Raising a lower bound with T1 and T2 operators, a few at a time: 5 electrons in 5 orbitals of the cyclopropyl radical with its C1–C2 bond stretched to 2.10 Å

The cyclopropyl radical (C₃H₅, SMILES C1C[CH]1, with its heavy atoms numbered from the left), with its C1–C2 bond stretched from 1.52 to 2.10 Å. Bond lengths in Å: C2–C3, C1–C3 1.33. We keep 5 electrons in 5 atom-centred combinations of ROHF/cc-pVDZ orbitals of the doublet, and freeze the other 18. They are 1 = sp(C2→C3), 2 = sp(C3→C2), 3 = p(C1), 4 = p(C2), 5 = p(C3).

Let a_p and b_p remove an up and a down electron from orbital p, and E_pq = a_p†a_q + b_p†b_q. Then H = Σ h_pq E_pq + ½ Σ (pq|rs) (E_pq E_rs − δ_qr E_ps) is defined by these rounded integrals, with h_pq = h_qp and (pq|rs) = (qp|rs) = (rs|pq). Any others are set to zero. That can drop small repulsion integrals, apart from their mean field, which we add to h. With that and the rounding, this H is only a model of the active space. Energies are in millihartree.
h11 = −2184, h22 = −2262, h33 = −1452, h44 = −1829, h55 = −1939, h12 = −657, h34 = 33, h35 = −168, h45 = −205
(11|11) = 839, (11|22) = 556, (11|33) = 261, (11|44) = 581, (11|55) = 390, (22|22) = 850, (22|33) = 312, (22|44) = 387, (22|55) = 580, (33|33) = 551, (33|44) = 234, (33|55) = 309, (44|44) = 551, (44|55) = 309, (55|55) = 544
(12|12) = 17, (14|14) = 66, (15|15) = 5, (24|24) = 4, (25|25) = 61, (34|34) = 5, (35|35) = 6, (45|45) = 6
(11|12) = 30, (11|34) = −27, (11|35) = 6, (11|45) = 37, (22|12) = 23, (22|34) = −15, (22|35) = 12, (22|45) = 31, (33|34) = −19, (33|35) = 18, (33|45) = 4, (44|12) = 6, (44|34) = −19, (44|35) = 4, (44|45) = 18, (55|12) = 2, (55|34) = −10, (55|35) = 14, (55|45) = 14
(12|45) = 6, (13|14) = −6, (14|15) = 15, (14|24) = 6, (14|25) = 20, (15|24) = 3, (15|25) = 6, (24|25) = 11

E₀ is the lowest energy of this finite-basis H for 5 electrons with total spin 1/2. ⟨H⟩ is linear in the moments γ_pq = ⟨E_pq⟩ and Γ(pq|rs) = ⟨E_pq E_rs⟩ − δ_qr γ_ps, the spin-free one- and two-electron reduced density matrices (RDMs). As H is real, we can take the state to be real, with γ_pq = γ_qp and Γ(pq|rs) = Γ(rs|pq) = Γ(qp|sr). Minimizing ⟨H⟩ over all values of the moments that meet a chosen set of necessary conditions is a semidefinite program, and gives a lower bound (the variational 2-RDM method, or bootstrap).

Our operators are the excitations E_pq, the triplet excitations M_pq = √6 b_p†a_q, the singlet pairs S_pq = b_q a_p + b_p a_q, the triplet pairs T_pq = √6 a_q a_p, the hole pairs S† and T†, and c_p = √2 a_p and c†. The square roots only clear fractions. Averaging a state over all directions of its spin leaves γ and Γ unchanged, so we always do so, for trial states too. Then γ and Γ determine the averages of our operators' products, through ⟨a_p†a_q⟩ = γ_pq/2, ⟨a_p†b_r†b_s a_q⟩ = [2Γ(pq|rs) + Γ(ps|rq)]/6 and ⟨a_p†a_r†a_s a_q⟩ = [Γ(pq|rs) − Γ(ps|rq)]/6, and the same with a and b exchanged.

The N-representability conditions that we impose are:
- Sum rules, two for the number of electrons and one for the total spin: Σ γ_pp = 5, Σ_r Γ(pq|rr) = 4γ_pq and Σ Γ(pq|qp) = −4.
- The square O†O has ⟨O†O⟩ ≥ 0 for every real combination O of the operators in a chosen basis, so that their moment matrix ⟨A†B⟩ is positive semidefinite. It has a block for each type of operator, and the constant 1 counts as type E. Complete blocks give the P (S, T), Q (S†, T†) and G (E, M) conditions.

For a cubic operator O, the three-body terms cancel in the anticommutator {O†, O} = O†O + OO†, which we take as its square. So ⟨{O†, O}⟩ ≥ 0 is one more condition on the same moments (Erdahl). Cubic operators in the basis get blocks of their own, with entries ⟨{A†, B}⟩. The blocks Ec and Ma hold the products E_pq c_r (spin 1/2) and M_pq a_r (spin 3/2), and if complete they give the T2 condition. Sc and Ta hold S_pq c_r (spin 1/2) and T_pq a_r (spin 3/2), and give T1. Not all are independent, as S_pq c_r + S_qr c_p + S_rp c_q = 0.

This H is small enough to diagonalize, so we do that first. To make a trial state, we take the main kets of the exact lowest state, and optimize and round their amplitudes. This trial state, which we don't normalize, gives an upper bound. In its kets, pq creates the singlet pair a_p†b_q† + a_q†b_p†, pp creates a_p†b_p†, and a lone p creates a_p†.
ψ = 100|12 45 3⟩ + 97|22 44 3⟩ + 94|11 55 3⟩ + 90|12 55 3⟩ − 89|12 55 4⟩ + 88|12 44 3⟩ − 87|12 35 4⟩ + 85|22 45 3⟩ − 83|12 33 4⟩ + 81|11 45 3⟩ − 81|11 55 4⟩ − 79|22 35 4⟩ − 77|22 33 4⟩ − 76|11 35 4⟩ − 75|22 55 4⟩ + 68|22 55 3⟩ − 67|11 33 4⟩ + 63|11 44 3⟩ + 44|22 44 5⟩ + 42|12 44 5⟩ − 40|11 33 5⟩ − 40|12 33 5⟩ + 32|11 44 5⟩ − 31|22 33 5⟩ + 9|14 25 3⟩ − 6|11 22 3⟩ + 5|13 45 2⟩ − 4|14 33 2⟩ − 4|14 55 2⟩ + 2|13 44 2⟩ + 2|13 55 2⟩
Its energy is U ≈ −7171.623, and its correlation energy, counted from the determinant of its most occupied natural orbitals, is 47. The orbitals hold 0.98, 1.02, 0.98, 1.00 and 1.02 electrons. By the gap we mean U minus the lower bound, and by a gain or loss a rise or fall of the lower bound. We also use E₀ to judge our progress and decide when to stop.

We start with every linear and quadratic operator in the basis. The bound is then −7177.26.

At each step we look for single operators or small groups that would rule out the current minimizer, and shortlist them, mainly by cheap estimates that use ψ. We try each candidate by solving again, and keep the one that raises the bound most per operator. Those that we show or work through are picked afterwards: the winner, and a sample that favours large gains and violations. Choices are made before rounding, and ties or very near ties are broken arbitrarily. Gains, losses and computed bounds follow from the rounded gaps, so a very small gain or loss shows as zero. Moments, matrix entries, weights and other diagnostics are each rounded from unrounded values, so they can disagree in the last digits, or show as zero when small. Numbers are computed in floating point unless they are called proved. Proved bounds are rounded outwards, and the windows between them come from the printed numbers, as do percentages. By the minimizer we mean the optimal moments, taken near their analytic centre if they aren't unique.

If a square averages to −v at the minimizer, forcing it up to zero should raise the bound by about kv²/2, where k is its stiffness. A new operator often gains more than that, since it allows other squares too. One extra solve gives the stiffness of every square: 1/k = gᵀ(∇²Φ)⁻¹g, where g is the gradient of that average with respect to the independent moments, and Φ = −μ Σ log det is the interior-point solver's barrier, summed over the blocks and scalar inequalities, at the central path's point with μ = gap/200.

Step 1. The gap is 5.64. We try 22 candidates, and show 12.
(a) The minimizer has Γ(35|54) = 0.396 (0.365 in ψ; coefficient 0 in ⟨H⟩) and Γ(33|33) = 0.191 (0.198 in ψ). For A = S33c5 and B = S45c3,
⟨{A†, A}⟩ = 8 − 8γ33 − 4γ55 + 4Γ(33|33) + 4Γ(33|55) = 0.188
⟨{A†, B}⟩ = 2γ34 − 2Γ(33|34) − 2Γ(34|55) − 2Γ(35|54) = −0.607, ⟨{B†, B}⟩ = 4 − 2γ33 − 2γ44 − 2γ55 + Γ(33|44) + Γ(33|55) + 2Γ(44|55) + 2Γ(45|54) = 1.80
So O = A + 0.3B has ⟨{O†, O}⟩ = −0.014, against 0.0017 in ψ.
Adding S33c5 and S45c3 would give the enlarged matrix the lowest eigenvalue −0.015, whose eigenvector's square has stiffness 3100, which suggests a gain of 0.35. They gain 0.61, though neither helps alone.
(b) The minimizer has Γ(35|54) = 0.396 (0.365 in ψ; coefficient 0 in ⟨H⟩) and Γ(33|33) = 0.191 (0.198 in ψ). For A = S33c5 and B = S35c4,
⟨{A†, A}⟩ = 8 − 8γ33 − 4γ55 + 4Γ(33|33) + 4Γ(33|55) = 0.188
⟨{A†, B}⟩ = 2γ34 − 2Γ(33|34) + 2Γ(35|54) = 0.613, ⟨{B†, B}⟩ = 4 − 2γ33 − 2γ44 − 2γ55 + Γ(33|44) + 2Γ(33|55) + 2Γ(35|53) + Γ(44|55) = 1.83
So O = A − 0.3B has ⟨{O†, O}⟩ = −0.015, against 0.0019 in ψ.
Adding S33c5 and S35c4 would give eigenvalue −0.016 and stiffness 3300, so we expect 0.42. They gain 0.66, though neither helps alone.
(c) The minimizer has Γ(12|21) = 0.558 (0.550 in ψ; coefficient 17 in ⟨H⟩) and Γ(14|41) = −0.535 (−0.507 in ψ; coefficient 66 in ⟨H⟩). For A = M11a2 and B = M42a4,
⟨{A†, A}⟩ = 3γ11 − 3Γ(11|11) − Γ(11|22) − 2Γ(12|21) = 0.0018
⟨{A†, B}⟩ = Γ(11|44) + 2Γ(14|41) = −0.130, ⟨{B†, B}⟩ = 3γ44 − Γ(22|44) − 2Γ(24|42) − 3Γ(44|44) = 2.16
So O = A + 0.06B has ⟨{O†, O}⟩ = −0.0060, against 0.0046 in ψ.
Adding M11a2 and M42a4 would give eigenvalue −0.0060 and stiffness 31000, so we expect 0.56. They gain 0.60, though neither helps alone.
Gains from other candidates: S12c3 and S23c1 → 0.43; S13c2 and S23c1 → 0.43; S33c5, S35c4 and S44c5 → 0.86; S33c5, S44c5 and S45c3 → 0.73; S35c4 and S44c5 → 0.44; S44c5 and S45c3 → 0.47; T12a4 → 0.06; T12a4, T12a5 and T34a5 → 0.57; T34a5 → 0.03.
We keep S33c5 and S35c4.

The dual solution is a certificate: it writes ⟨H⟩ as the bound plus nonnegative terms, such as weighted squares. A term's slack is its value in ψ, so the slacks add up to the gap and show where the bound, or ψ, falls short. In a tight certificate, an operator's square can therefore have a large weight only if the operator nearly annihilates ψ. A certificate's split into squares isn't unique, so squares that we quote in different places can come from different splits.

Step 2. The gap is 4.98. We try 32 candidates, and show 10.
Terms with most slack, taking at most one from each block: the square of M11 + 0.78 M22 − 0.26 M12 − 0.15 M53 + … with weight 79 has 0.9; the square of E41 + 0.71 E14 − 0.64 E42 + 0.57 E24 + … with weight 55 has 0.7; the square of S12 − 0.58 S22 − 0.55 S11 − 0.13 S55 + … with weight 54 has 0.27.
(a) The minimizer has γ44 = 1.020 (1.000 in ψ) and Γ(33|55) = 0.810 (0.828 in ψ). For A = S34c5 and B = S35c4,
⟨{A†, A}⟩ = 4 − 2γ33 − 2γ44 − 2γ55 + 2Γ(33|44) + Γ(33|55) + 2Γ(34|43) + Γ(44|55) = −0.0003
⟨{A†, B}⟩ = −2 + γ33 + γ44 + γ55 − Γ(33|44) − Γ(33|55) − Γ(34|43) − Γ(35|53) + Γ(45|54) = −0.055, ⟨{B†, B}⟩ = 4 − 2γ33 − 2γ44 − 2γ55 + Γ(33|44) + 2Γ(33|55) + 2Γ(35|53) + Γ(44|55) = 1.85
So O = A + 0.03B has ⟨{O†, O}⟩ = −0.0019, against 0.0052 in ψ.
Adding S34c5 would give eigenvalue −0.0021 and stiffness 2900, so we expect 0.01. It gains 0.01.
(b) The minimizer has Γ(35|53) = 0.22 (0.16 in ψ; coefficient 6 in ⟨H⟩) and γ44 = 1.020 (1.000 in ψ). For A = T34a5,
⟨{A†, A}⟩ = 6 − 3γ33 − 3γ44 − 3γ55 + Γ(33|44) + Γ(33|55) − Γ(34|43) − Γ(35|53) + Γ(44|55) − Γ(45|54) = −0.0038
So O = A has ⟨{O†, O}⟩ = −0.0038, against 0.0020 in ψ.
Adding T34a5 would give eigenvalue −0.0038 and stiffness 5200, so we expect 0.04. It gains 0.07.
(c) The minimizer has Γ(12|21) = 0.558 (0.550 in ψ; coefficient 17 in ⟨H⟩) and Γ(14|41) = −0.54 (−0.51 in ψ; coefficient 66 in ⟨H⟩). For A = M11a2 and B = M42a4,
⟨{A†, A}⟩ = 3γ11 − 3Γ(11|11) − Γ(11|22) − 2Γ(12|21) = 0.0019
⟨{A†, B}⟩ = Γ(11|44) + 2Γ(14|41) = −0.132, ⟨{B†, B}⟩ = 3γ44 − Γ(22|44) − 2Γ(24|42) − 3Γ(44|44) = 2.16
So O = A + 0.06B has ⟨{O†, O}⟩ = −0.0062, against 0.0046 in ψ.
Adding M11a2 and M42a4 would give eigenvalue −0.0061 and stiffness 33000, so we expect 0.61. They gain 0.64, though neither helps alone.
Gains from other candidates: E31c2 and E32c1 → 0.44; S12c3 → 0.11; S13c2 → 0.10; S13c2 and S23c1 → 0.54; S44c3 → 0.12; S44c5 → 0.20; T12a5 → 0.03.
We keep M11a2 and M42a4. The new certificate has M42a4 in the square of M11a2 + 0.05 M42a4, with weight 160, and its cross terms with M42a4 supply 33 of the coefficient 66 of Γ(14|41) in ⟨H⟩.

Step 3. The gap is 4.34. We try 43 candidates, and show 9.
(a) The minimizer has γ33 = 0.973 (0.985 in ψ) and Γ(13|31) = −0.519 (−0.507 in ψ; coefficient 0 in ⟨H⟩). For A = E31c2 and B = E32c1,
⟨{A†, A}⟩ = 2γ33 + Γ(11|22) + 2Γ(13|31) − Γ(22|33) = 0.475
⟨{A†, B}⟩ = −γ33 + Γ(12|21) − Γ(13|31) − Γ(23|32) = 0.565, ⟨{B†, B}⟩ = 2γ33 + Γ(11|22) − Γ(11|33) + 2Γ(23|32) = 0.626
So O = A − 0.9B has ⟨{O†, O}⟩ = −0.035, against 0.0033 in ψ.
Adding E31c2 and E32c1 would give eigenvalue −0.020 and stiffness 3400, so we expect 0.68. They gain 0.38, though neither helps alone.
(b) The minimizer has Γ(35|53) = 0.20 (0.16 in ψ; coefficient 6 in ⟨H⟩) and γ44 = 1.013 (1.000 in ψ). For A = T34a5,
⟨{A†, A}⟩ = 6 − 3γ33 − 3γ44 − 3γ55 + Γ(33|44) + Γ(33|55) − Γ(34|43) − Γ(35|53) + Γ(44|55) − Γ(45|54) = −0.008
So O = A has ⟨{O†, O}⟩ = −0.0080, against 0.0020 in ψ.
Adding T34a5 would give eigenvalue −0.0084 and stiffness 3600, so we expect 0.13. It gains 0.11.
(c) The minimizer has Γ(12|21) = 0.557 (0.550 in ψ; coefficient 17 in ⟨H⟩) and Γ(11|12) = 0.4812 (0.4844 in ψ; coefficient 60 in ⟨H⟩). For A = M11a2, B = M21a2 and C = M42a4,
⟨{A†, A}⟩ = 3γ11 − 3Γ(11|11) − Γ(11|22) − 2Γ(12|21) = 0.006
⟨{A†, B}⟩ = 3γ12 − 3Γ(11|12) − 3Γ(12|22) = 0.0067, ⟨{B†, B}⟩ = 3γ22 − Γ(11|22) − 2Γ(12|21) − 3Γ(22|22) = 0.004
⟨{A†, C}⟩ = Γ(11|44) + 2Γ(14|41) = −0.11, ⟨{B†, C}⟩ = Γ(12|44) + 2Γ(14|42) = −0.01, ⟨{C†, C}⟩ = 3γ44 − Γ(22|44) − 2Γ(24|42) − 3Γ(44|44) = 2.19
So O = A − 0.8B + 0.05C has ⟨{O†, O}⟩ = −0.0069, against 0.0070 in ψ.
Adding M21a2 would give eigenvalue −0.0049 and stiffness 23000, so we expect 0.28. It gains 0.32.
Gains from other candidates: M51a3 → 0.07; S13c2 and S23c1 → 0.48; S33c4 → 0.04; S44c5 → 0.19; S55c3 → 0.06; S55c4 → 0.06.
We keep M21a2, which takes two electrons from sp(C2→C3) and sp(C3→C2) and puts one into sp(C3→C2).

Step 4. The gap is 4.02. We try 47 candidates, and show 10.
Slack in each block or other part of the certificate, leaving out any that rounds to zero: E 1.86, M 0.40, S 0.59, S† 0.38, Ma 0.68, Sc 0.11.
(a) The minimizer has Γ(22|33) = 0.992 (1.006 in ψ) and Γ(11|33) = 0.953 (0.964 in ψ). For A = S13c2 and B = S23c1,
⟨{A†, A}⟩ = 4 − 2γ11 − 2γ22 − 2γ33 + Γ(11|22) + 2Γ(11|33) + 2Γ(13|31) + Γ(22|33) = 0.475
⟨{A†, B}⟩ = −2 + γ11 + γ22 + γ33 − Γ(11|33) + Γ(12|21) − Γ(13|31) − Γ(22|33) − Γ(23|32) = 0.566, ⟨{B†, B}⟩ = 4 − 2γ11 − 2γ22 − 2γ33 + Γ(11|22) + Γ(11|33) + 2Γ(22|33) + 2Γ(23|32) = 0.621
So O = A − 0.9B has ⟨{O†, O}⟩ = −0.041, against 0.0033 in ψ.
Adding S13c2 and S23c1 would give eigenvalue −0.023 and stiffness 3600, so we expect 1.0. They gain 0.52, and separately they gain 0.06 and 0.07.
(b) The minimizer has Γ(35|53) = 0.20 (0.16 in ψ; coefficient 6 in ⟨H⟩) and γ44 = 1.013 (1.000 in ψ). For A = T34a5,
⟨{A†, A}⟩ = 6 − 3γ33 − 3γ44 − 3γ55 + Γ(33|44) + Γ(33|55) − Γ(34|43) − Γ(35|53) + Γ(44|55) − Γ(45|54) = −0.011
So O = A has ⟨{O†, O}⟩ = −0.011, against 0.0020 in ψ.
Adding T34a5 would give eigenvalue −0.011 and stiffness 3300, so we expect 0.20. It gains 0.15.
Gains from other candidates: E31c2 and E32c1 → 0.38; M31a5 → 0.10; M32a3 → 0.13; M41a4 → 0.07; M51a5 → 0.07; M52a5 → 0.11; S23c1 → 0.07; S44c5 → 0.16.
We keep S13c2 and S23c1. To see why S13c2 and S23c1 go together, note that S13c2|12 45 3⟩ = S23c1|12 45 3⟩ and S13c2|13 45 2⟩ = −2 S23c1|12 45 3⟩. In ψ, |12 45 3⟩ and |13 45 2⟩ have amplitudes 100 and 5, so they cancel in S13c2 − 0.9 S23c1. Its square averages to 0.0033 in ψ, against 0.50 for S13c2 alone. The new certificate has S23c1 in the square of S13c2 − 0.9 S23c1 + 0.49 S33c5 − 0.15 S35c4, with weight 13.

Step 5. The gap is 3.50. We try 41 candidates, and show 9.
Terms with most slack: the square of M11a2 − 0.24 M21a2 + 0.05 M42a4 with weight 159 has 0.6; the square of E25 + 0.81 E52 + 0.71 E14 + 0.7 E41 + … with weight 30 has 0.43.
(a) The minimizer has γ44 = 1.017 (1.000 in ψ) and Γ(33|55) = 0.811 (0.828 in ψ). For A = S44c5, B = S33c5 and C = S35c4,
⟨{A†, A}⟩ = 8 − 8γ44 − 4γ55 + 4Γ(44|44) + 4Γ(44|55) = 0.168
⟨{A†, B}⟩ = 4Γ(34|34) = −0.159, ⟨{B†, B}⟩ = 8 − 8γ33 − 4γ55 + 4Γ(33|33) + 4Γ(33|55) = 0.171
⟨{A†, C}⟩ = 2γ34 − 2Γ(34|44) − 2Γ(34|55) − 2Γ(35|54) = −0.557, ⟨{B†, C}⟩ = 2γ34 − 2Γ(33|34) + 2Γ(35|54) = 0.557, ⟨{C†, C}⟩ = 4 − 2γ33 − 2γ44 − 2γ55 + Γ(33|44) + 2Γ(33|55) + 2Γ(35|53) + Γ(44|55) = 1.820
So O = A − 0.9B + 0.6C has ⟨{O†, O}⟩ = −0.022, against 0.0022 in ψ.
Adding S44c5 would give eigenvalue −0.010 and stiffness 2400, so we expect 0.12. It gains 0.25.
(b) The minimizer has γ44 = 1.017 (1.000 in ψ) and Γ(14|41) = −0.529 (−0.507 in ψ; coefficient 66 in ⟨H⟩). For A = S14c2 and B = S24c1,
⟨{A†, A}⟩ = 4 − 2γ11 − 2γ22 − 2γ44 + Γ(11|22) + 2Γ(11|44) + 2Γ(14|41) + Γ(22|44) = 0.454
⟨{A†, B}⟩ = −2 + γ11 + γ22 + γ44 − Γ(11|44) + Γ(12|21) − Γ(14|41) − Γ(22|44) − Γ(24|42) = 0.557, ⟨{B†, B}⟩ = 4 − 2γ11 − 2γ22 − 2γ44 + Γ(11|22) + Γ(11|44) + 2Γ(22|44) + 2Γ(24|42) = 0.659
So O = A − 0.8B has ⟨{O†, O}⟩ = −0.015, against 0.0066 in ψ.
Adding S14c2 and S24c1 would give eigenvalue −0.012 and stiffness 4000, so we expect 0.29. They gain 0.29, and separately they gain 0.01 and 0.01.
(c) The minimizer has γ44 = 1.017 (1.000 in ψ) and Γ(35|53) = 0.21 (0.16 in ψ; coefficient 6 in ⟨H⟩). For A = T34a5 and B = T12a3,
⟨{A†, A}⟩ = 6 − 3γ33 − 3γ44 − 3γ55 + Γ(33|44) + Γ(33|55) − Γ(34|43) − Γ(35|53) + Γ(44|55) − Γ(45|54) = −0.001
⟨{A†, B}⟩ = Γ(14|25) − Γ(15|24) = −0.0051, ⟨{B†, B}⟩ = 6 − 3γ11 − 3γ22 − 3γ33 + Γ(11|22) + Γ(11|33) − Γ(12|21) − Γ(13|31) + Γ(22|33) − Γ(23|32) = 0.001
So O = A + 0.8B has ⟨{O†, O}⟩ = −0.0085, against 0.0017 in ψ.
Adding T12a3 and T34a5 would give eigenvalue −0.0055 and stiffness 16000, so we expect 0.24. They gain 0.19, and separately they gain 0.00 and 0.01.
Gains from other candidates: E41c2 and E42c1 → 0.23; M32a3 → 0.07; M41a4 → 0.05; S22c5 → 0.01; S33c4 → 0.08; S45c3 → 0.06.
We keep S44c5, which takes three electrons from p(C2) and p(C3). The new certificate has S44c5 in the square of S44c5 − 0.88 S13c2 + 0.8 S23c1 + 0.52 S35c4 + …, with weight 20, and its cross terms with S44c5 supply 41 of the coefficient 66 of γ34 in ⟨H⟩.

Step 6. The gap is 3.25. We try 42 candidates, and show 11.
(a) The minimizer has Γ(12|21) = 0.556 (0.550 in ψ; coefficient 17 in ⟨H⟩) and Γ(11|22) = 0.559 (0.553 in ψ). For A = M11a2, B = M42a4 and C = M52a5,
⟨{A†, A}⟩ = 3γ11 − 3Γ(11|11) − Γ(11|22) − 2Γ(12|21) = 0.00513
⟨{A†, B}⟩ = Γ(11|44) + 2Γ(14|41) = −0.103, ⟨{B†, B}⟩ = 3γ44 − Γ(22|44) − 2Γ(24|42) − 3Γ(44|44) = 2.20
⟨{A†, C}⟩ = Γ(11|55) + 2Γ(15|51) = 0.090, ⟨{B†, C}⟩ = −Γ(44|55) − 2Γ(45|54) = −1.16, ⟨{C†, C}⟩ = 3γ55 − Γ(22|55) − 2Γ(25|52) − 3Γ(55|55) = 1.99
So O = A + 0.03B − 0.03C has ⟨{O†, O}⟩ = −0.00059, against 0.0032 in ψ.
Adding M52a5 would give eigenvalue −0.00086 and stiffness 93000, so we expect 0.03. It gains 0.07.
(b) The minimizer has Γ(14|41) = −0.525 (−0.507 in ψ; coefficient 66 in ⟨H⟩). For A = E41c2 and B = E42c1,
⟨{A†, A}⟩ = 2γ44 + Γ(11|22) + 2Γ(14|41) − Γ(22|44) = 0.456
⟨{A†, B}⟩ = −γ44 + Γ(12|21) − Γ(14|41) − Γ(24|42) = 0.559, ⟨{B†, B}⟩ = 2γ44 + Γ(11|22) − Γ(11|44) + 2Γ(24|42) = 0.657
So O = A − 0.8B has ⟨{O†, O}⟩ = −0.018, against 0.0077 in ψ.
Adding E41c2 and E42c1 would give eigenvalue −0.011 and stiffness 6600, so we expect 0.40. They gain 0.24, though neither helps alone.
(c) The minimizer has Γ(14|41) = −0.525 (−0.507 in ψ; coefficient 66 in ⟨H⟩) and γ44 = 1.009 (1.000 in ψ). For A = S14c2 and B = S24c1,
⟨{A†, A}⟩ = 4 − 2γ11 − 2γ22 − 2γ44 + Γ(11|22) + 2Γ(11|44) + 2Γ(14|41) + Γ(22|44) = 0.456
⟨{A†, B}⟩ = −2 + γ11 + γ22 + γ44 − Γ(11|44) + Γ(12|21) − Γ(14|41) − Γ(22|44) − Γ(24|42) = 0.559, ⟨{B†, B}⟩ = 4 − 2γ11 − 2γ22 − 2γ44 + Γ(11|22) + Γ(11|44) + 2Γ(22|44) + 2Γ(24|42) = 0.657
So O = A − 0.8B has ⟨{O†, O}⟩ = −0.018, against 0.0066 in ψ.
Adding S14c2 and S24c1 would give eigenvalue −0.013 and stiffness 5400, so we expect 0.46. They gain 0.36, and separately they gain 0.01 and 0.02.
Gains from other candidates: M31a5 → 0.06; M51a3 → 0.04; S11c4 → 0.04; S12c4 → 0.01; S15c2 → 0.02; S24c1 → 0.02; S34c5 → 0.02; T34a5 → 0.09.
We keep S14c2 and S24c1. Note that S14c2|12 35 4⟩ = S24c1|12 35 4⟩ and S14c2|13 45 2⟩ = S24c1|12 35 4⟩. In ψ, |12 35 4⟩ and |13 45 2⟩ have amplitudes −87 and 5, so they cancel in S14c2 − 0.94 S24c1. Its square averages to 0.0058 in ψ, against 0.48 for S14c2 alone. The new certificate has S24c1 in the square of S33c5 − 0.61 S14c2 + 0.5 S24c1 − 0.39 S35c4 + …, with weight 47, and its cross terms with S24c1 supply 29 of the coefficient 66 of Γ(14|41) in ⟨H⟩.

Step 7. The gap is 2.885. We try 41 candidates, and show 12.
(a) The minimizer has Γ(25|52) = −0.535 (−0.525 in ψ; coefficient 61 in ⟨H⟩). For A = S25c1 and B = S15c2,
⟨{A†, A}⟩ = 4 − 2γ11 − 2γ22 − 2γ55 + Γ(11|22) + Γ(11|55) + 2Γ(22|55) + 2Γ(25|52) = 0.478
⟨{A†, B}⟩ = −2 + γ11 + γ22 + γ55 − Γ(11|55) + Γ(12|21) − Γ(15|51) − Γ(22|55) − Γ(25|52) = 0.5570, ⟨{B†, B}⟩ = 4 − 2γ11 − 2γ22 − 2γ55 + Γ(11|22) + 2Γ(11|55) + 2Γ(15|51) + Γ(22|55) = 0.633
So O = A − 0.9B has ⟨{O†, O}⟩ = −0.012, against 0.0049 in ψ.
Adding S15c2 and S25c1 would give eigenvalue −0.013 and stiffness 3300, so we expect 0.28. They gain 0.314, and separately they gain 0.030 and 0.042.
(b) The minimizer has γ44 = 1.009 (1.000 in ψ) and Γ(14|14) = −0.012 (−0.004 in ψ; coefficient 66 in ⟨H⟩). For A = S44c5, B = S11c5, C = S22c5 and D = S35c4,
⟨{A†, A}⟩ = 8 − 8γ44 − 4γ55 + 4Γ(44|44) + 4Γ(44|55) = 0.166
⟨{A†, B}⟩ = 4Γ(14|14) = −0.047, ⟨{B†, B}⟩ = 8 − 8γ11 − 4γ55 + 4Γ(11|11) + 4Γ(11|55) = 1.941
⟨{A†, C}⟩ = 4Γ(24|24) = −0.014, ⟨{B†, C}⟩ = 4Γ(12|12) = 1.735, ⟨{C†, C}⟩ = 8 − 8γ22 − 4γ55 + 4Γ(22|22) + 4Γ(22|55) = 1.599
⟨{A†, D}⟩ = 2γ34 − 2Γ(34|44) − 2Γ(34|55) − 2Γ(35|54) = −0.546, ⟨{B†, D}⟩ = −2Γ(13|14) = 0.012, ⟨{C†, D}⟩ = −2Γ(23|24) = 0.010, ⟨{D†, D}⟩ = 4 − 2γ33 − 2γ44 − 2γ55 + Γ(33|44) + 2Γ(33|55) + 2Γ(35|53) + Γ(44|55) = 1.81
So O = A + 0.4B − 0.4C + 0.3D has ⟨{O†, O}⟩ = −0.013, against 0.0084 in ψ.
Adding S11c5 and S22c5 would give eigenvalue −0.015 and stiffness 1600, so we expect 0.18. They gain 0.263, and separately they gain 0.146 and 0.109.
Gains from other candidates: E51c2 and E52c1 → 0.108; M41a4 → 0.100; M51a5 → 0.048; S11c3 → 0.028; S11c5 → 0.146; S22c4 → 0.046; S22c5 → 0.109; S34c5 → 0.026; T12a4 → 0.073; T34a5 → 0.001.
We keep S15c2 and S25c1. The new certificate has S15c2 in the square of S25c1 + 0.98 S44c5 − 0.84 S15c2 + 0.3 S35c4 + …, with weight 21, and its cross terms with S15c2 supply 35 of the coefficient 61 of Γ(25|52) in ⟨H⟩.

Step 8. The gap is 2.571. We try 38 candidates, and show 13.
Slack by part: E 1.04, M 0.13, S 0.32, S† 0.25, Ma 0.42, Sc 0.41.
Terms with most slack: the square of M11a2 − 0.31 M21a2 + 0.05 M42a4 with weight 106 has 0.42; the square of S33c5 − 0.86 S14c2 + 0.71 S25c1 + 0.67 S24c1 + … with weight 21 has 0.27.
(a) The minimizer has Γ(22|44) = 1.072 (1.056 in ψ) and Γ(14|14) = −0.015 (−0.004 in ψ; coefficient 66 in ⟨H⟩). For A = M41a2, B = M12a4 and C = M21a4,
⟨{A†, A}⟩ = 3γ44 + Γ(11|22) − 2Γ(11|44) − Γ(12|21) − Γ(14|41) − 2Γ(22|44) − Γ(24|42) = −0.001
⟨{A†, B}⟩ = 3Γ(14|14) = −0.045, ⟨{B†, B}⟩ = 3γ11 − 2Γ(11|22) − 2Γ(11|44) − Γ(12|21) − Γ(14|41) + Γ(22|44) − Γ(24|42) = 1.46
⟨{A†, C}⟩ = −3Γ(24|24) = 0.018, ⟨{B†, C}⟩ = −3Γ(12|12) = −1.308, ⟨{C†, C}⟩ = 3γ22 − 2Γ(11|22) + Γ(11|44) − Γ(12|21) − Γ(14|41) − 2Γ(22|44) − Γ(24|42) = 1.20
So O = A + 0.4B + 0.4C has ⟨{O†, O}⟩ = −0.016, against 0.0056 in ψ.
Adding M12a4, M21a4 and M41a2 would give eigenvalue −0.011 and stiffness 4800, so we expect 0.29. They gain 0.281, and separately they gain 0.000, 0.000 and 0.049.
(b) The minimizer has Γ(14|41) = −0.525 (−0.507 in ψ; coefficient 66 in ⟨H⟩) and γ44 = 1.010 (1.000 in ψ). For A = S14c2, B = S24c1, C = S11c5 and D = S13c2,
⟨{A†, A}⟩ = 4 − 2γ11 − 2γ22 − 2γ44 + Γ(11|22) + 2Γ(11|44) + 2Γ(14|41) + Γ(22|44) = 0.45114
⟨{A†, B}⟩ = −2 + γ11 + γ22 + γ44 − Γ(11|44) + Γ(12|21) − Γ(14|41) − Γ(22|44) − Γ(24|42) = 0.54792, ⟨{B†, B}⟩ = 4 − 2γ11 − 2γ22 − 2γ44 + Γ(11|22) + Γ(11|44) + 2Γ(22|44) + 2Γ(24|42) = 0.6677
⟨{A†, C}⟩ = 2Γ(14|52) = −0.6850, ⟨{B†, C}⟩ = −2Γ(12|54) − 2Γ(14|52) = −0.7852, ⟨{C†, C}⟩ = 8 − 8γ11 − 4γ55 + 4Γ(11|11) + 4Γ(11|55) = 1.953
⟨{A†, D}⟩ = −2γ34 + 2Γ(11|34) + 2Γ(13|41) + Γ(22|34) = 0.0162, ⟨{B†, D}⟩ = γ34 − Γ(11|34) − Γ(13|41) − Γ(22|34) − Γ(23|42) = 0.0013, ⟨{C†, D}⟩ = 2Γ(13|52) = −0.639, ⟨{D†, D}⟩ = 4 − 2γ11 − 2γ22 − 2γ33 + Γ(11|22) + 2Γ(11|33) + 2Γ(13|31) + Γ(22|33) = 0.494
So O = A − 0.7B + 0.1C + 0.1D has ⟨{O†, O}⟩ = −0.0011, against 0.0034 in ψ.
Adding S11c5 would give eigenvalue −0.0022 and stiffness 36000, so we expect 0.087. It gains 0.125.
Gains from other candidates: M41a4 → 0.085; S11c3 and S11c4 → 0.227; S11c4 → 0.010; S11c5 and S22c5 → 0.194; S22c1 and S55c1 → 0.179; S22c3 → 0.093; S34c5 → 0.112; S44c3 → 0.045; S45c3 → 0.112; S55c3 → 0.053; T12a4 → 0.087.
We keep S11c5, which takes three electrons from sp(C2→C3) and p(C3).

Step 9. The gap is 2.446. We try 37 candidates, and show 4.
Gains from some candidates: M41a4 → 0.099; S22c1 and S55c1 → 0.163; S45c3 → 0.098; T12a4 → 0.080.
A larger group can help where its members can't. So when progress is slow, we may also add many of a block's operators at once, and repeatedly drop those that the certificate needs least. Of the groups along the way that are small enough for one step (never over 14) and keep over 15% of the gain that the pruning starts with, we take the one that gains most per operator. Blocks that are hardly violated or lack fewer than four operators are left out. A dash means that the operators added gain too little to be worth pruning, or that pruning left no such group. In block Ec the pruning starts from only 64 of the missing operators.
block | lowest eigenvalue if complete | missing operators | gain from all | group left by pruning | its gain | per operator
Ec | −0.017 | 125 | 1.869 | E12c2, E22c1, E33c1, E33c2, E34c1, E34c2, E35c2, E43c1, E44c1, E44c2, E45c2, E53c1, E54c2, E55c1 | 0.341 | 0.024
Ma | −0.013 | 47 | 0.899 | M11a4, M12a4, M21a4, M22a4, M41a2 | 0.369 | 0.074
Sc | −0.022 | 40 | 1.686 | S11c2, S33c1, S33c2, S35c2, S44c1, S44c2, S45c2, S55c1 | 0.815 | 0.102
Ta | −0.0045 | 10 | 0.175 | – | – | –
We keep S11c2, S33c1, S33c2, S35c2, S44c1, S44c2, S45c2 and S55c1.

Step 10. The gap is 1.631. We try 51 candidates, and show 12.
Terms with most slack: the square of M11a2 − 0.33 M21a2 + 0.04 M42a4 with weight 79 has 0.30; the square of S14c2 − 0.88 S33c5 − 0.7 S24c1 − 0.6 S25c1 + … with weight 23 has 0.15; the square of E22 − 0.72 E21 + 0.69 E12 − 0.63 E11 + … with weight 253 has 0.14.
(a) The minimizer has Γ(11|45) = 0.648 (0.660 in ψ; coefficient 74 in ⟨H⟩) and Γ(22|45) = 0.678 (0.688 in ψ; coefficient 62 in ⟨H⟩). For A = T12a4 and B = T12a5,
⟨{A†, A}⟩ = 6 − 3γ11 − 3γ22 − 3γ44 + Γ(11|22) + Γ(11|44) − Γ(12|21) − Γ(14|41) + Γ(22|44) − Γ(24|42) = −0.002
⟨{A†, B}⟩ = −3γ45 + Γ(11|45) − Γ(14|51) + Γ(22|45) − Γ(24|52) = −0.0045, ⟨{B†, B}⟩ = 6 − 3γ11 − 3γ22 − 3γ55 + Γ(11|22) + Γ(11|55) − Γ(12|21) − Γ(15|51) + Γ(22|55) − Γ(25|52) = 0.001
So O = A + 0.8B has ⟨{O†, O}⟩ = −0.0086, against 0.0012 in ψ.
Adding T12a4 and T12a5 would give eigenvalue −0.0050 and stiffness 4300, so we expect 0.054. They gain 0.064, and separately they gain 0.029 and 0.000.
(b) The minimizer has Γ(25|52) = −0.535 (−0.525 in ψ; coefficient 61 in ⟨H⟩). For A = S25c1, B = S15c2, C = S11c4 and D = S22c3,
⟨{A†, A}⟩ = 4 − 2γ11 − 2γ22 − 2γ55 + Γ(11|22) + Γ(11|55) + 2Γ(22|55) + 2Γ(25|52) = 0.4765
⟨{A†, B}⟩ = −2 + γ11 + γ22 + γ55 − Γ(11|55) + Γ(12|21) − Γ(15|51) − Γ(22|55) − Γ(25|52) = 0.5506, ⟨{B†, B}⟩ = 4 − 2γ11 − 2γ22 − 2γ55 + Γ(11|22) + 2Γ(11|55) + 2Γ(15|51) + Γ(22|55) = 0.636
⟨{A†, C}⟩ = −2Γ(12|45) − 2Γ(15|42) = −0.562, ⟨{B†, C}⟩ = 2Γ(15|42) = −0.625, ⟨{C†, C}⟩ = 8 − 8γ11 − 4γ44 + 4Γ(11|11) + 4Γ(11|44) = 1.62
⟨{A†, D}⟩ = 2Γ(13|52) = −0.635, ⟨{B†, D}⟩ = −2Γ(12|53) − 2Γ(13|52) = −0.674, ⟨{C†, D}⟩ = 0, ⟨{D†, D}⟩ = 8 − 8γ22 − 4γ33 + 4Γ(22|22) + 4Γ(22|33) = 1.78
So O = A − 0.64B + 0.1C + 0.1D has ⟨{O†, O}⟩ = −0.0069, against 0.0021 in ψ.
Adding S11c4 and S22c3 would give eigenvalue −0.0055 and stiffness 14000, so we expect 0.21. They gain 0.149, and separately they gain 0.002 and 0.058.
(c) The minimizer has Γ(22|22) = 0.462 (0.466 in ψ) and Γ(11|11) = 0.4267 (0.4292 in ψ). For A = S22c1 and B = S11c2,
⟨{A†, A}⟩ = 8 − 4γ11 − 8γ22 + 4Γ(11|22) + 4Γ(22|22) = 0.0010
⟨{A†, B}⟩ = 4γ12 − 4Γ(11|12) − 4Γ(12|22) = 0.0027, ⟨{B†, B}⟩ = 8 − 8γ11 − 4γ22 + 4Γ(11|11) + 4Γ(11|22) = 0.0018
So O = A − 0.9B has ⟨{O†, O}⟩ = −0.0024, against 0.0018 in ψ.
Adding S22c1 would give eigenvalue −0.0028 and stiffness 3800, so we expect 0.015. It gains 0.023.
Gains from other candidates: M41a4 → 0.060; S11c3 → 0.065; S22c1 and S34c2 → 0.049; S22c3 → 0.058; S22c5 → 0.014; S34c5 → 0.037; S35c1 → 0.011; S45c3 → 0.037; S55c2 → 0.017.
We keep S11c4 and S22c3.

Step 11. The gap is 1.482. We try 51 candidates, and show 11.
Slack by part: E 0.32, M 0.14, S 0.15, S† 0.12, Ma 0.32, Sc 0.43.
(a) The minimizer has Γ(11|45) = 0.648 (0.660 in ψ; coefficient 74 in ⟨H⟩) and Γ(22|45) = 0.678 (0.688 in ψ; coefficient 62 in ⟨H⟩). For A = T12a4 and B = T12a5,
⟨{A†, A}⟩ = 6 − 3γ11 − 3γ22 − 3γ44 + Γ(11|22) + Γ(11|44) − Γ(12|21) − Γ(14|41) + Γ(22|44) − Γ(24|42) = −0.002
⟨{A†, B}⟩ = −3γ45 + Γ(11|45) − Γ(14|51) + Γ(22|45) − Γ(24|52) = −0.007, ⟨{B†, B}⟩ = 6 − 3γ11 − 3γ22 − 3γ55 + Γ(11|22) + Γ(11|55) − Γ(12|21) − Γ(15|51) + Γ(22|55) − Γ(25|52) = 0.000
So O = A + 0.9B has ⟨{O†, O}⟩ = −0.015, against 0.0013 in ψ.
Adding T12a4 and T12a5 would give eigenvalue −0.0083 and stiffness 3500, so we expect 0.12. They gain 0.093, and separately they gain 0.036 and 0.000.
(b) The minimizer has Γ(22|33) = 1.000 (1.006 in ψ) and Γ(13|31) = −0.512 (−0.507 in ψ; coefficient 0 in ⟨H⟩). For A = S13c2, B = S23c1, C = S11c4 and D = S22c4,
⟨{A†, A}⟩ = 4 − 2γ11 − 2γ22 − 2γ33 + Γ(11|22) + 2Γ(11|33) + 2Γ(13|31) + Γ(22|33) = 0.4918
⟨{A†, B}⟩ = −2 + γ11 + γ22 + γ33 − Γ(11|33) + Γ(12|21) − Γ(13|31) − Γ(22|33) − Γ(23|32) = 0.5511, ⟨{B†, B}⟩ = 4 − 2γ11 − 2γ22 − 2γ33 + Γ(11|22) + Γ(11|33) + 2Γ(22|33) + 2Γ(23|32) = 0.6184
⟨{A†, C}⟩ = 2Γ(13|42) = 0.0094, ⟨{B†, C}⟩ = −2Γ(12|43) − 2Γ(13|42) = 0.0090, ⟨{C†, C}⟩ = 8 − 8γ11 − 4γ44 + 4Γ(11|11) + 4Γ(11|44) = 1.618
⟨{A†, D}⟩ = −2Γ(12|34) − 2Γ(14|32) = −0.0014, ⟨{B†, D}⟩ = 2Γ(14|32) = 0.0131, ⟨{C†, D}⟩ = 4Γ(12|12) = 1.750, ⟨{D†, D}⟩ = 8 − 8γ22 − 4γ44 + 4Γ(22|22) + 4Γ(22|44) = 1.945
So O = A − 0.9B − 0.3C + 0.26D has ⟨{O†, O}⟩ = −0.0028, against 0.0071 in ψ.
Adding S22c4 would give eigenvalue −0.0078 and stiffness 1700, so we expect 0.052. It gains 0.075.
Gains from other candidates: M41a4 → 0.064; M52a4 → 0.020; S11c3 → 0.052; S22c5 → 0.054; S34c1 → 0.007; S34c2 → 0.034; S34c5 → 0.043; S35c1 → 0.008; S45c3 → 0.043.
We keep S22c4, which takes three electrons from sp(C3→C2) and p(C2). The new certificate has S22c4 in the square of S25c1 − 0.59 S15c2 + 0.36 S33c5 + 0.16 S22c4 + …, with weight 26, and its cross terms with S22c4 supply 26 of the coefficient 40 of Γ(14|52) in ⟨H⟩.

Step 12. The gap is 1.407. We try 49 candidates, and show 5.
Gains from some candidates: M41a4 → 0.045; M41a4, M51a5 and M52a5 → 0.085; S34c5 → 0.040; S45c3 → 0.040; T12a4 → 0.031.
We again add many operators at once and prune them. In block Ec the pruning starts from only 64 of the missing operators.
block | lowest eigenvalue if complete | missing operators | gain from all | group left by pruning | its gain | per operator
Ec | −0.0087 | 125 | 0.833 | E12c2, E22c1, E33c1, E34c1, E34c2, E35c1, E44c1, E44c2, E45c1, E45c2, E52c4, E53c2, E54c2, E55c1 | 0.054 | 0.0039
Ma | −0.0055 | 47 | 0.296 | M11a4, M12a4, M21a4, M22a4, M41a2, M41a4 | 0.153 | 0.026
Sc | −0.012 | 29 | 0.647 | S22c1, S22c5, S34c2, S45c1, S55c2 | 0.293 | 0.059
Ta | −0.0060 | 10 | 0.076 | – | – | –
We keep S22c1, S22c5, S34c2, S45c1 and S55c2.

Step 13. The gap is 1.114. We try 43 candidates, and show 9.
Terms with most slack: the square of M11a2 − 0.15 M21a2 + 0.04 M42a4 with weight 49 has 0.16; the square of M51 − 0.93 M42 + 0.87 M41 − 0.86 M52 + … with weight 12 has 0.13; the square of E22 − 0.97 E11 − 0.87 E21 + 0.84 E12 + … with weight 181 has 0.12.
add | lowest eigenvector of the enlarged matrix | eigenvalue −v | eigenvector's square in ψ | k | kv²/2 | gain
M11a4, M22a4 | 0.7 M22a4 + 0.7 M11a4 | −0.0028 | 0.0017 | 53000 | 0.21 | 0.116
S13c5 | 0.7 S34c2 + 0.4 S44c2 − 0.4 S45c1 − 0.04 S13c5 + … | −0.00053 | 0.0021 | 65000 | 0.009 | 0.016
S15c4 | 0.7 S34c2 − 0.4 S45c1 + 0.4 S44c2 − 0.05 S15c4 + … | −0.00086 | 0.0020 | 70000 | 0.026 | 0.023
S34c5 | 0.9 S34c5 − 0.3 S33c5 − 0.2 S14c2 + 0.2 S24c1 + … | −0.0021 | 0.0010 | 12000 | 0.026 | 0.064
S35c1 | 0.6 S11c2 − 0.5 S34c2 + 0.4 S35c1 − 0.4 S33c2 + … | −0.0040 | 0.0030 | 4600 | 0.037 | 0.055
S45c3 | 0.6 S45c3 + 0.5 S33c5 + 0.4 S35c4 − 0.3 S44c5 + … | −0.0017 | 0.00071 | 8400 | 0.012 | 0.064
T12a4 | T12a4 | −0.0017 | 0.00059 | 38000 | 0.055 | 0.065
T12a4, T12a5 | 0.8 T12a5 + 0.7 T12a4 | −0.0060 | 0.00077 | 4600 | 0.083 | 0.170
T12a5 | T12a5 | −0.0028 | 0.00091 | 22000 | 0.086 | 0.066
We keep T12a4 and T12a5. The new certificate has T12a5 in the square of T12a5 + 0.16 T12a4, with weight 41, and its cross terms with T12a5 supply 14 of the coefficient 62 of Γ(22|45) in ⟨H⟩.

Step 14. The gap is 0.944. We try 29 candidates, and show 7.
add | eigenvector | −v | in ψ | k | kv²/2 | gain
S15c3 | 0.8 S34c2 + 0.4 S44c2 − 0.4 S45c1 + 0.04 S15c3 + … | −0.00054 | 0.0021 | 73000 | 0.011 | 0.011
S24c3 | 0.8 S34c2 − 0.4 S45c1 + 0.4 S44c2 + 0.03 S24c3 + … | −0.00067 | 0.0021 | 69000 | 0.015 | 0.014
S33c4, S55c4 | 0.5 S44c5 − 0.5 S33c5 − 0.5 S55c4 + 0.5 S33c4 + … | −0.0064 | 0.0013 | 2500 | 0.051 | 0.062
S34c5 | 0.7 S34c5 − 0.4 S33c5 + 0.4 S44c5 + 0.3 S35c4 + … | −0.0030 | 0.00080 | 5700 | 0.026 | 0.072
S35c1 | 0.5 S11c2 − 0.4 S33c2 + 0.4 S35c1 − 0.3 S55c1 + … | −0.0034 | 0.0033 | 3900 | 0.023 | 0.042
S45c3 | 0.6 S45c3 + 0.5 S33c5 − 0.5 S44c5 + 0.3 S35c4 + … | −0.0029 | 0.00069 | 5300 | 0.022 | 0.072
T12a3 | 0.9 T12a5 + 0.5 T12a3 + 0.2 T12a4 | −0.0016 | 0.0013 | 3500 | 0.004 | 0.007
We keep S34c5, which takes three electrons from p(C1), p(C2) and p(C3).

Step 15. The gap is 0.872. We try 28 candidates, and show 9.
add | eigenvector | −v | in ψ | k | kv²/2 | gain
S11c3 | 0.6 S25c1 − 0.5 S15c2 − 0.3 S14c2 + 0.08 S11c3 + … | −0.00041 | 0.00032 | 60000 | 0.005 | 0.014
S15c3 | 0.6 S34c2 + 0.5 S44c2 − 0.4 S45c1 + 0.03 S15c3 + … | −0.00040 | 0.0023 | 23000 | 0.002 | 0.002
S24c3 | 0.7 S34c2 + 0.5 S44c2 − 0.4 S45c1 + 0.024 S24c3 + … | −0.00053 | 0.0022 | 20000 | 0.003 | 0.002
S33c4, S55c4 | 0.5 S44c5 + 0.5 S33c4 − 0.5 S55c4 − 0.4 S33c5 + … | −0.0081 | 0.0014 | 2100 | 0.069 | 0.058
S34c1 | 0.7 S22c1 − 0.6 S34c1 + 0.3 S33c1 + 0.2 S44c2 + … | −0.0012 | 0.00088 | 10000 | 0.007 | 0.013
S35c1 | 0.5 S11c2 − 0.5 S33c2 + 0.4 S35c1 − 0.3 S55c1 + … | −0.0037 | 0.0032 | 4900 | 0.034 | 0.058
S44c3, S55c4 | 0.6 S44c5 − 0.5 S33c5 − 0.4 S55c4 − 0.4 S44c3 + … | −0.0064 | 0.0034 | 960 | 0.020 | 0.029
T12a3 | 0.9 T12a5 + 0.5 T12a3 + 0.1 T12a4 | −0.0016 | 0.0013 | 2700 | 0.003 | 0.005
T34a5 | 0.9 T12a5 + 0.3 T34a5 − 0.2 T12a4 | −0.00039 | 0.0012 | 58000 | 0.004 | 0.008
We keep S35c1, which takes three electrons from sp(C2→C3), p(C1) and p(C3).

Step 16. The gap is 0.814. We try 33 candidates, and show 4.
Slack by part: E 0.16, M 0.17, S 0.06, S† 0.04, Sc 0.33, Ta 0.05.
Gains from some candidates: S11c3 → 0.025; S25c4 → 0.005; S44c3 and S55c4 → 0.044; T12a3 → 0.009.
We again add many operators at once and prune them. In block Ec the pruning starts from only 64 of the missing operators.
block | lowest eigenvalue if complete | missing operators | gain from all | group left by pruning | its gain | per operator
Ec | −0.0048 | 125 | 0.276 | – | – | –
Ma | −0.0011 | 47 | 0.048 | – | – | –
Sc | −0.0076 | 22 | 0.176 | S11c3, S25c3, S25c4 | 0.063 | 0.021
Ta | −0.0024 | 8 | 0.015 | – | – | –
We keep S11c3, which takes three electrons from sp(C2→C3) and p(C1).

In tables, O combines the new operators, and perhaps some already in the basis, so that its square has a negative average at the minimizer.

Step 17, showing only what we keep:
step | gap | add | O | ⟨{O†, O}⟩ | in ψ | gain
17 | 0.789 | S44c3, S55c4 | S44c5 − 0.5 S44c3 − 0.5 S55c4 + 0.3 S35c4 | −0.0060 | 0.0087 | 0.050

Step 18. The gap is 0.739. We try 23 candidates, and show 5.
Terms with most slack: the square of E22 − 0.79 E21 − 0.78 E11 + 0.76 E12 + … with weight 224 has 0.12; the square of S55c1 − 0.54 S45c2 − 0.51 S22c1 − 0.43 S11c2 + … with weight 29 has 0.08; the square of M51 − 0.88 M52 − 0.84 M42 + 0.78 M41 + … with weight 9.1 has 0.07.
Gains from some candidates: M11a4, M21a5 and M22a4 → 0.001; S24c3 → 0.003; S33c4 → 0.017; S34c1 → 0.013; S55c3 → 0.016.
We again add many operators at once and prune them. In block Ec the pruning starts from only 64 of the missing operators.
block | lowest eigenvalue if complete | missing operators | gain from all | group left by pruning | its gain | per operator
Ec | −0.0041 | 125 | 0.210 | – | – | –
Ma | −0.0011 | 47 | 0.046 | M11a3, M11a4, M21a5, M22a3, M22a4, M33a4, M43a4, M51a2, M53a5, M54a5 | 0.032 | 0.0032
Sc | −0.0026 | 19 | 0.101 | S25c3, S25c4 | 0.041 | 0.021
Ta | −0.00071 | 8 | 0.006 | – | – | –
We keep S25c3 and S25c4.

Step 19. The gap is 0.698. We try 20 candidates, and show 7.
Gains from some candidates: M11a4, M21a5 and M22a4 → 0.001; S13c5 → 0.003; S23c4 → 0.003; S33c4 → 0.007; S34c1 → 0.011; S55c3 → 0.011; T12a3 → 0.005.
We again add many operators at once and prune them. In block Ec the pruning starts from only 64 of the missing operators.
block | lowest eigenvalue if complete | missing operators | gain from all | group left by pruning | its gain | per operator
Ec | −0.0038 | 125 | 0.183 | – | – | –
Ma | −0.0010 | 47 | 0.035 | M11a3, M11a4, M21a5, M22a3, M22a4, M33a4, M43a4, M53a5, M54a5 | 0.021 | 0.0023
Sc | −0.0022 | 17 | 0.060 | S15c3, S23c4, S33c4, S34c1, S55c3 | 0.057 | 0.011
Ta | −0.00095 | 8 | 0.005 | – | – | –
We keep S15c3, S23c4, S33c4, S34c1 and S55c3.

With 43 operators added, the bound is −7172.264 and the gap is 0.641. We stop here to keep the program small.

To judge what completing one block would gain, we can add up kv²/2 over the negative eigenvectors that it would have at the last minimizer:
block | lowest eigenvalue | Σ kv²/2 | gain
Ec | −0.0017 | 0.13 | 0.139
Ma | −0.00077 | 0.027 | 0.022
Sc | −0.00029 | 0.001 | 0.003
Ta | −0.000057 | <0.001 | 0.001
Completing every cubic block would leave a gap of 0.483.

To see which of the first 18 choices still matter, we take each out of the final basis in turn:
operators | gain when added | loss if removed now
S33c5, S35c4 | 0.66 | 0.537
M11a2, M42a4 | 0.64 | 0.000
M21a2 | 0.32 | 0.000
S13c2, S23c1 | 0.52 | 0.392
S44c5 | 0.25 | 0.274
S14c2, S24c1 | 0.36 | 0.642
S15c2, S25c1 | 0.314 | 0.391
S11c5 | 0.125 | 0.013
S11c2, S33c1, S33c2, S35c2, S44c1, S44c2, S45c2, S55c1 | 0.815 | 0.515
S11c4, S22c3 | 0.149 | 0.015
S22c4 | 0.075 | 0.004
S22c1, S22c5, S34c2, S45c1, S55c2 | 0.293 | 0.309
T12a4, T12a5 | 0.170 | 0.125
S34c5 | 0.072 | 0.026
S35c1 | 0.058 | 0.049
S11c3 | 0.025 | 0.026
S44c3, S55c4 | 0.050 | 0.040
S25c3, S25c4 | 0.041 | 0.020

The sum-of-squares certificate for the conditions that we chose, rounded to rational numbers and verified in exact arithmetic, proves E₀ ≥ −7172.265. These are some of its main squares:
weight | operator | slack
186 | E11 − 0.98 E22 + 0.88 E21 − 0.85 E12 + … | 0.10
49 | S25c1 − 0.7 S15c2 − 0.33 S33c5 + 0.3 S44c5 + … | 0.04
45 | S14c2 − 0.79 S24c1 − 0.55 S33c5 − 0.39 S33c4 + … | 0.06
26 | S55c1 − 0.51 S33c1 − 0.5 S45c2 + 0.43 S34c2 + … | 0.05
20 | S13c2 − 0.89 S23c1 − 0.8 S44c5 + 0.45 S33c5 + … | 0.04
14 | S34c2 − 0.5 S35c1 + 0.44 S33c2 + 0.43 S44c2 + … | 0.02
The operator E11 − E12 takes an electron from the antibonding combination of sp(C2→C3) and sp(C3→C2), φ1 − φ2 (where φ_p is orbital p), which holds only 0.011 electrons. So its square averages to only 0.033 in ψ, against 1.4 for E11 alone.
Note that S55c1|11 55 3⟩ = S45c2|12 45 3⟩. These kets have amplitudes 94 and 100 in ψ, so they cancel in S55c1 − 0.94 S45c2. Its square averages to 0.66 in ψ, against 1.6 for S55c1 alone.

With the trial state, we have proved −7172.265 ≤ E₀ ≤ −7171.622, a window of 0.643, or 1.4% of ψ's correlation energy. Our earlier diagonalization gave E₀ ≈ −7171.730, so the lower bound is off by 0.535 and the upper by 0.108.